Two-electron density-matrix bounds for diphosphorus (P₂), (10e, 8o)

The bond length is set to 1.89 Å. H is the Coulomb Hamiltonian of 10 electrons in the 8 natural orbitals of a ¹Ag CASSCF/cc-pVTZ solution, with 10 inner orbitals (3 ag, 1 b₂g, 1 b₃g, 3 b₁u, 1 b₂u, 1 b₃u) kept full. This finite model is defined by its integrals in double precision, and its lower bounds say nothing about the continuum.

Orbitals (D2h labels; main atomic weights):
1 (ag): mainly s (σ); P 3s 93%
2 (b₁u): mainly s (σ); P 3s 73%, P 3p 23%
3 (ag): σ; P 3p 97%
4 (b₂u), 5 (b₃u): π; P 3p 99%
6 (b₂g), 7 (b₃g): π*; P 3p 99%
8 (b₁u): σ*; P 3p 73%, P 3s 23%

The determinant Φ with occupations |22222000⟩ lies at −681.4878 hartree. E is H's lowest singlet eigenvalue, in millihartree (mEh) from there, and −E will be called the correlation energy. How closely does each positivity condition bound E, and what does it forbid?

Energy bounds are rounded outwards (lower ones down, upper ones up). The gaps and percentages that follow come from the printed numbers, and are rounded down where marked ≥.

⟨H⟩ is linear in the one- and two-electron density matrices (the moments), so its minimum under conditions that every state obeys is a lower bound, here certified in interval arithmetic. The minimizing moments are called the optimum. With annihilators a, occupations n = a†a and their total N, ⟨B†B⟩ ≥ 0 for any linear combination B of monomials aa (D), a†a† (Q) or a†a (G). For aaa (T1) or a†aa (T2), the three-electron terms cancel in ⟨B†B + BB†⟩ ≥ 0. The moments are spin-invariant, and obey the sum rules ⟨X(N − 10)⟩ = ⟨XS_z⟩ = 0 for X = 1 or a†a. So the 10 electrons form 15 singlet and 30 triplet pairs, and the 6 holes 6 and 9. The 202 distinct moments fill blocks of these sizes.
operators | Ag | B₁g | B₂g | B₃g | Au | B₁u | B₂u | B₃u
D, Q, spin 0 | 10 | 2 | 4 | 4 | 2 | 6 | 4 | 4
D, Q, spin 1 | 2 | 2 | 4 | 4 | 2 | 6 | 4 | 4
G, spin 0 | 12 | 4 | 8 | 8 | 4 | 12 | 8 | 8
G, spin 1 | 12 | 4 | 8 | 8 | 4 | 12 | 8 | 8
T1, spin 1/2 | 26 | 16 | 21 | 21 | 16 | 26 | 21 | 21
T1, spin 3/2 | 6 | 8 | 7 | 7 | 8 | 6 | 7 | 7
T2, spin 1/2 | 80 | 48 | 64 | 64 | 48 | 80 | 64 | 64
T2, spin 3/2 | 32 | 24 | 28 | 28 | 24 | 32 | 28 | 28

H couples Φ by V = 143 mEh to a function with occupations |22211110⟩ that lies Δ = 604 above it, so those two alone reach about Δ/2 − √(V² + Δ²/4) = −32. Full CI (176 ¹Ag functions) gives a state Ψ with the leading weights |22222000⟩ 0.900, |22211110⟩ 0.023, |22220200⟩ 0.021, |22202020⟩ 0.021, |22121101⟩ 0.0076, |22112011⟩ 0.0076 and occupations 1.994, 1.986, 1.975, 1.917, 1.917, 0.091, 0.091, 0.030. Ψ proves E ≤ −93.869 and is numerically exact, so a lower bound's gap to that is its own slack. Among cheaper upper bounds, CISD (30 functions) gives −85.3, CISDT (63 functions) gives −86.5 and CISDTQ (137 functions) gives −93.62.

In the ladder, Pauli caps each spin orbital at one electron. An eigenvalue is the least value of a condition's mean square over B with coefficients of norm 1, and the last column has those below −10⁻⁵ of the next two conditions, at each optimum.
conditions | E ≥ | gap | gap over −E | seconds | eigenvalues
D | −5779 | 5685.131 | 6056% | 0.03 | Q −3.7, G −19
D+Pauli | −3869 | 3775.131 | 4022% | 0.03 | Q −1.0, G −6.0
DQ | −517 | 423.131 | 451% | 0.05 | G −1.4, T1 −0.33
DG | −136.0 | 42.131 | 45% | 0.06 | Q −0.11, T1 −0.091
DQG | −103.14 | 9.271 | 9.9% | 0.09 | T1 −0.0073, T2 −0.011
DQG+T1 | −100.49 | 6.621 | 7.1% | 0.2 | T2 −0.0050
DQG+T2 | −94.686 | 0.817 | 0.87% | 0.9 | –
DQG+T1+T2 | −94.686 | 0.817 | 0.87% | 1.1 | –

D alone lets orbital 1 [mainly s (σ)] hold 4.71 electrons, and Pauli closes 34% of the D gap.

The D+Pauli optimum violates Q, for example on orbitals 1, 2 [mainly s (σ)]. Take B₁ = a†₁↑a†₁↓ and B₂ = a†₂↑a†₂↓.
rounded mean of | Ψ | D+Pauli
B₁†B₁ = (1−n₁↑)(1−n₁↓) = 1 − n₁↑ − n₁↓ + n₁↑n₁↓ | 0.001 | 0.905
B₂†B₂ = (1−n₂↑)(1−n₂↓) = 1 − n₂↑ − n₂↓ + n₂↑n₂↓ | 0.007 | −0.044
B₁†B₂ = a₁↓a₁↑a†₂↑a†₂↓ = a†₂↑a†₂↓a₁↓a₁↑ | 0.003 | −1.330
The last column's −0.044 for B₂ is already impossible, and the cross term makes it worse. For B = B₁ + B₂, ⟨B†B⟩ = 0.905 − 0.044 − 2×1.330 = −1.799, against 0.014 in Ψ. In all, Q closes 89% of the D+Pauli gap. Imposing this 2×2 block alone gives E ≥ −3793, or 2.3% of the gain from Q. All of Q on these 2 orbitals gives E ≥ −3693, or 5.3% of that gain.

The DQ optimum violates G, for example on orbitals 3 [σ], 4 [π], 7 [π*] and 8 [σ*]. Take B₁ = a†₇↑a₄↑, B₂ = a†₄↓a₇↓ and B₃ = a†₃↑a₈↑.
rounded mean of | Ψ | DQ
B₁†B₁ = n₄↑(1−n₇↑) = n₄↑ − n₄↑n₇↑ | 0.952 | 0.801
B₂†B₂ = (1−n₄↓)n₇↓ = n₇↓ − n₄↓n₇↓ | 0.038 | 0.183
B₃†B₃ = (1−n₃↑)n₈↑ = n₈↑ − n₃↑n₈↑ | 0.012 | 0.169
B₁†B₂ = a†₄↑a₇↑a†₄↓a₇↓ = a†₄↑a†₄↓a₇↓a₇↑ | −0.149 | −0.401
B₁†B₃ = a†₄↑a₇↑a†₃↑a₈↑ = −a†₃↑a†₄↑a₈↑a₇↑ | 0.040 | 0.362
B₂†B₃ = a†₇↓a₄↓a†₃↑a₈↑ = −a†₃↑a†₇↓a₈↑a₄↓ | −0.013 | 0.010
For B = B₁ + B₂ − B₃, the last column gives ⟨B†B⟩ = 0.801 + 0.183 + 0.169 − 2×0.401 − 2×0.362 − 2×0.010 = −0.393, against 0.650 in Ψ. In all, G closes 98% of the DQ gap. Imposing this 3×3 block alone gives E ≥ −503, or 3.4% of the gain from G. All of G on these 4 orbitals gives E ≥ −424, or 22% of that gain.

The DG optimum violates Q, for example on orbitals 4, 5 [π]. For B = a†₄↑a†₅↑, B†B = (1−n₄↑)(1−n₅↑) = 1 − n₄↑ − n₅↑ + n₄↑n₅↑ has the mean 0.005 in Ψ, but −0.012 in that optimum. In all, Q closes 78% of the DG gap. Imposing this inequality alone gives E ≥ −135.3, or 2.1% of the gain from Q. All of Q on these 2 orbitals gives E ≥ −135.3, or 2.1% of that gain.

The DQG optimum violates T1, for example on orbitals 2 [mainly s (σ)], 4 [π] and 7 [π*]. Take B₁ = a₄↑a₂↓a₂↑ and B₂ = a₇↓a₇↑a₄↑ (braces are anticommutators).
rounded mean of | Ψ | DQG
{B₁†, B₁} = n₂↑n₂↓n₄↑ + (1−n₂↑)(1−n₂↓)(1−n₄↑) = 1 − n₂↑ − n₂↓ − n₄↑ + n₂↑n₂↓ + n₂↑n₄↑ + n₂↓n₄↑ | 0.9515 | 0.9499
{B₂†, B₂} = n₄↑n₇↑n₇↓ + (1−n₄↑)(1−n₇↑)(1−n₇↓) | 0.0049 | 0.0029
{B₁†, B₂} = [n₄↑ + (1−n₄↑)]a†₂↑a†₂↓a₇↓a₇↑ = a†₂↑a†₂↓a₇↓a₇↑ | −0.0530 | −0.0621
In the last column the cross term's size exceeds the Cauchy–Schwarz limit √(0.9499×0.0029) = 0.0525. For B = B₁ + 12B₂, ⟨B†B + BB†⟩ = 0.9499 + 144×0.0029 − 24×0.0621 = −0.1229, against 0.3851 in Ψ. In all, T1 closes 29% of the DQG gap. Imposing this 2×2 block alone gains next to nothing. All of T1 on these 3 orbitals gains next to nothing.

The DQG optimum violates T2, for example on orbitals 4, 5 [π] and 7 [π*]. Take B₁ = a†₅↑a₇↑a₄↑ and B₂ = a†₅↓a₇↓a₄↑.
rounded mean of | Ψ | DQG
{B₁†, B₁} = n₄↑(1−n₅↑)n₇↑ + (1−n₄↑)n₅↑(1−n₇↑) = n₅↑ − n₄↑n₅↑ + n₄↑n₇↑ − n₅↑n₇↑ | 0.0054 | 0.0063
{B₂†, B₂} = n₄↑(1−n₅↓)n₇↓ + (1−n₄↑)n₅↓(1−n₇↓) | 0.0091 | 0.0044
{B₁†, B₂} = −[n₄↑ + (1−n₄↑)]a†₅↓a†₇↑a₇↓a₅↑ = −a†₅↓a†₇↑a₇↓a₅↑ | −0.0039 | −0.0071
In the last column the cross term's size exceeds the Cauchy–Schwarz limit √(0.0063×0.0044) = 0.0053. For B = B₁ + B₂, ⟨B†B + BB†⟩ = 0.0063 + 0.0044 − 2×0.0071 = −0.0035, against 0.0067 in Ψ. In all, T2 closes 91% of the DQG gap. Imposing this 2×2 block alone gives E ≥ −103.12, or 0.2% of the gain from T2. All of T2 on these 3 orbitals gives E ≥ −103.12, or 0.2% of that gain.

The DQG+T1 optimum violates T2, for example on orbitals 2 [mainly s (σ)] and 3 [σ]. For B = a†₂↓a₃↑a₂↑, {B†, B} = n₂↑(1−n₂↓)n₃↑ + (1−n₂↑)n₂↓(1−n₃↑) = n₂↓ − n₂↑n₂↓ + n₂↑n₃↑ − n₂↓n₃↑ has the mean 0.0003 in Ψ, but −0.0006 in that optimum. In all, T2 closes 88% of the DQG+T1 gap. Imposing this inequality alone gives E ≥ −100.46, or 0.5% of the gain from T2. All of T2 on these 2 orbitals gives E ≥ −100.46, or 0.5% of that gain.

The optima's moments, here and above, are uncertified. In this selection, n with no arrow counts both spins, and S is an orbital's spin.
rounded mean of | Ψ | DQG+T1+T2 | DQG+T1 | DQG | DQ
n₁ | 1.994 | 1.993 | 1.990 | 1.988 | 1.978
n₂ | 1.986 | 1.986 | 1.982 | 1.980 | 1.935
n₃ | 1.975 | 1.974 | 1.969 | 1.968 | 1.650
n₄, n₅ | 1.917 | 1.914 | 1.907 | 1.906 | 1.634
n₆, n₇ | 0.091 | 0.094 | 0.106 | 0.109 | 0.398
n₈ | 0.030 | 0.030 | 0.033 | 0.035 | 0.372
a†₇↑a†₇↓a₄↓a₄↑ | −0.149 | −0.150 | −0.154 | −0.158 | −0.401
a†₈↑a†₈↓a₃↓a₃↑ | −0.055 | −0.056 | −0.066 | −0.074 | −0.393
a†₆↑a†₆↓a₂↓a₂↑ | −0.053 | −0.053 | −0.060 | −0.062 | −0.103
S₄·S₇ | −0.017 | −0.016 | −0.019 | −0.017 | 0.000
S₃·S₈ | −0.012 | −0.012 | −0.012 | −0.011 | −0.001

So −94.686 ≤ E ≤ −93.869. CISD provably holds at least 85.3/103.14 ≥ 82.7% of the correlation energy by DQG, and 85.3/94.686 ≥ 90.0% by DQG+T1+T2.